Local-energy lower bounds in the Pᵉ sector of charges −3, −2, +5 with masses 1, 2, 2

Particles 1, 2 and 3 have charges −3, −2, +5 and masses 1, 2, 2, and move in continuous space. With ħ = 1,
H = p₁²/2 + p₂²/4 + p₃²/4 − 15/r₁ − 10/r₂ + 6/r₁₂,
where r₁ and r₂ are measured from particle 3 and p₃ = −p₁ − p₂.
The Pᵉ sector has L = 1 and even parity. It has no s orbitals, so its continuum starts at E∞ = −18.75, the 2p energy of the pair (1, 3), whose reduced mass is 2/3. Bound the bottom E₁ of its spectrum from below without knowing any higher level, with gaps relative to the binding energy B = E∞ − E₁.

Bounds and the final range are rounded outwards (lower ends down, upper ends up). Gaps come from the printed numbers.

Barta's inequality. Every function of the sector with L_z = 1 is A times a function of r₁, r₂, r₁₂, with wⱼ = xⱼ + iyⱼ and A = w₁z₂ − z₁w₂. Take φ = N exp(−S) with N = A, which needn't be normalizable. Writing ψ = φf gives ⟨H⟩ = ∫ |φ|² Σᵢ|∇ᵢf|²/(2mᵢ) + ⟨Hφ/φ⟩, so E₁ is at least the infimum of the local energy Hφ/φ = V + Σᵢ(ΔᵢS − |∇ᵢS|² + 2∇ᵢS·∇ᵢN/N)/(2mᵢ), as the kinetic energy annihilates N. The poles of the potential V cancel if S's slope in each distance is exactly that pair's reduced mass times its attraction, divided by 1 plus the order of N's zero where that pair meets, here (2/3) × 15/2, 1 × 10/2 and −(2/3) × 6/2. That gives S₀ = 5r₁ + 5r₂ − 2r₁₂ and, with θᵢ the angle at particle i,
Hφ/φ = −34.25 + 10 cos θ₁ + 5 cos θ₂ − 12.5 cos θ₃.
This is least on a straight line, since a stationary triangle would need all three cosines' coefficients to share a strict sign. With particle 1, 2 or 3 in the middle it is −51.75, −41.75 or −6.75, so E₁ ≥ −51.75. Dropping the repulsion and p₃² gives −53.125, which is worse. From above, 126 Hylleraas terms give E₁ ≤ −22.6482, which sets the scale B ≈ 3.898.

Cubic corrections. Take S = S₀ + P/(ℓ² + r₁² + r₂²) with ℓ = 0.6, where the cubic P leaves those slopes unchanged wherever two particles meet. Hφ/φ is concave in P, so the best P solves a convex problem. Its terms were dropped one at a time, always the one least missed on a sample of triangles. The table admits them in the reverse order, and gives the best bound so far:
term added | E₁ ≥ | gap/B
r₁₂² | −51.75 | 7.5
r₂(r₁² − r₁₂²) | −42.6 | 5.1
r₁³ | −37.3 | 3.8
r₂³ | −36.1 | 3.5
r₁₂³ | −35.9 | 3.4
[r₁r₂(r₁ + r₂ − r₁₂) + r₁₂(r₁² + r₂²)/2] | −35.3 | 3.2
r₁(r₂² − r₁₂²) | −29.95 | 1.9
r₁² | −28.93 | 1.6
r₂² | −28.12 | 1.4
r₁₂(r₁² − r₂²) | −28.1 | 1.4
With all the terms, ℓ = 0.3 gives −28.89, ℓ = 1 gives −28.28 and ℓ = 3 gives −36.2.

Certificates. Clearing denominators turns Hφ/φ − E into a polynomial of degree 11, and its Bernstein coefficients are checked to be nonnegative on boxes of size and shape that cover all triangles, however large. With P's coefficients rounded, which can cost a little,
P = r₁₂² − 1.6r₂(r₁² − r₁₂²) proves E₁ ≥ −42.7;
P = 1.11r₁₂² − 3.12r₁³ − 3.06r₂³ − 2.12r₁₂³ − 2.79r₁(r₂² − r₁₂²) − 3.32r₂(r₁² − r₁₂²) + 3.56[r₁r₂(r₁ + r₂ − r₁₂) + r₁₂(r₁² + r₂²)/2] proves E₁ ≥ −29.98;
P = 1.2r₁² + 1.2r₂² + 0.7r₁₂² − 3.1r₁³ − 2.7r₂³ − 1.3r₁₂³ − 2.4r₁(r₂² − r₁₂²) − 2.4r₂(r₁² − r₁₂²) + 2.5[r₁r₂(r₁ + r₂ − r₁₂) + r₁₂(r₁² + r₂²)/2] proves E₁ ≥ −28.33. On a few triangles, the local energy of S₀ compares as follows with that for the last P, whose three parts use the unrounded slopes:
r₁, r₂, r₁₂ | Hφ/φ for S₀ | S's three slopes | V | terms linear in S | quadratic term | Hφ/φ
0.2, 0.4, 0.2 | −51.8 | 5.07, 4.45, −0.661 | −70.0 | 87.9 | −42.7 | −24.8
0.2, 0.4, 0.4 | −30.5 | 5.16, 4.65, 0.0321 | −85.00 | 97.85 | −33.88 | −21.03
0.2, 0.4, 0.6 | −6.8 | 5.53, 5.07, 0.168 | −90.0 | 107.4 | −23.2 | −5.8
0.2, 1, 0.8 | −51.8 | 4.97, 2.37, 0.880 | −77.5 | 81.3 | −24.4 | −20.6
0.4, 0.2, 0.2 | −41.8 | 4.16, 5.19, −0.661 | −57.5 | 71.9 | −36.5 | −22.1
0.4, 2, 2 | −29.6 | 5.16, 1.80, 0.973 | −39.5 | 41.2 | −24.1 | −22.4
1, 0.4, 0.8 | −34.7 | 1.92, 4.96, 0.928 | −32.5 | 32.8 | −19.7 | −19.4
1.2, 1.6, 2 | −24.3 | 3.39, 2.46, 1.28 | −15.8 | 10.9 | −16.7 | −21.6

What holds the cubic bound down at ℓ = 0.6. The dual optimum (uncertified) is a distribution over the triangles where Hφ/φ is least. Each row merges nearby triangles and shows the heaviest:
weight | r₁, r₂, r₁₂
64% | 0.484, 0.573, 0.814
12% | infinitely large, as 1.00 : 1.00 : ≈ 0 (flat)
11% | 0.269, 0.269, ≈ 0 (flat)
5% | infinitely large, as ≈ 0 : 1.00 : 1.00 (flat)
5% | 0.495, ≈ 0, 0.495 (flat)
3% | ≈ 0, 0.721, 0.721 (flat)
< 1% | all others

Higher degrees. Take S = S₀ + P/(ℓ² + r₁² + r₂²)ⁿ, with P of degree 2n + 1 and ℓ from a coarse scan:
n | coefficients | ℓ | E₁ ≥ | gap/B | seconds
1 | 10 | 0.6 | −28.1 | 1.4 | 0.7
2 | 40 | 0.6 | −23.238 | 0.15 | 6
3 | 98 | 0.6 | −22.7173 | 0.018 | 30
So −22.7173 ≤ E₁ ≤ −22.6482. The binding energy lies between 3.8982 and 3.9673.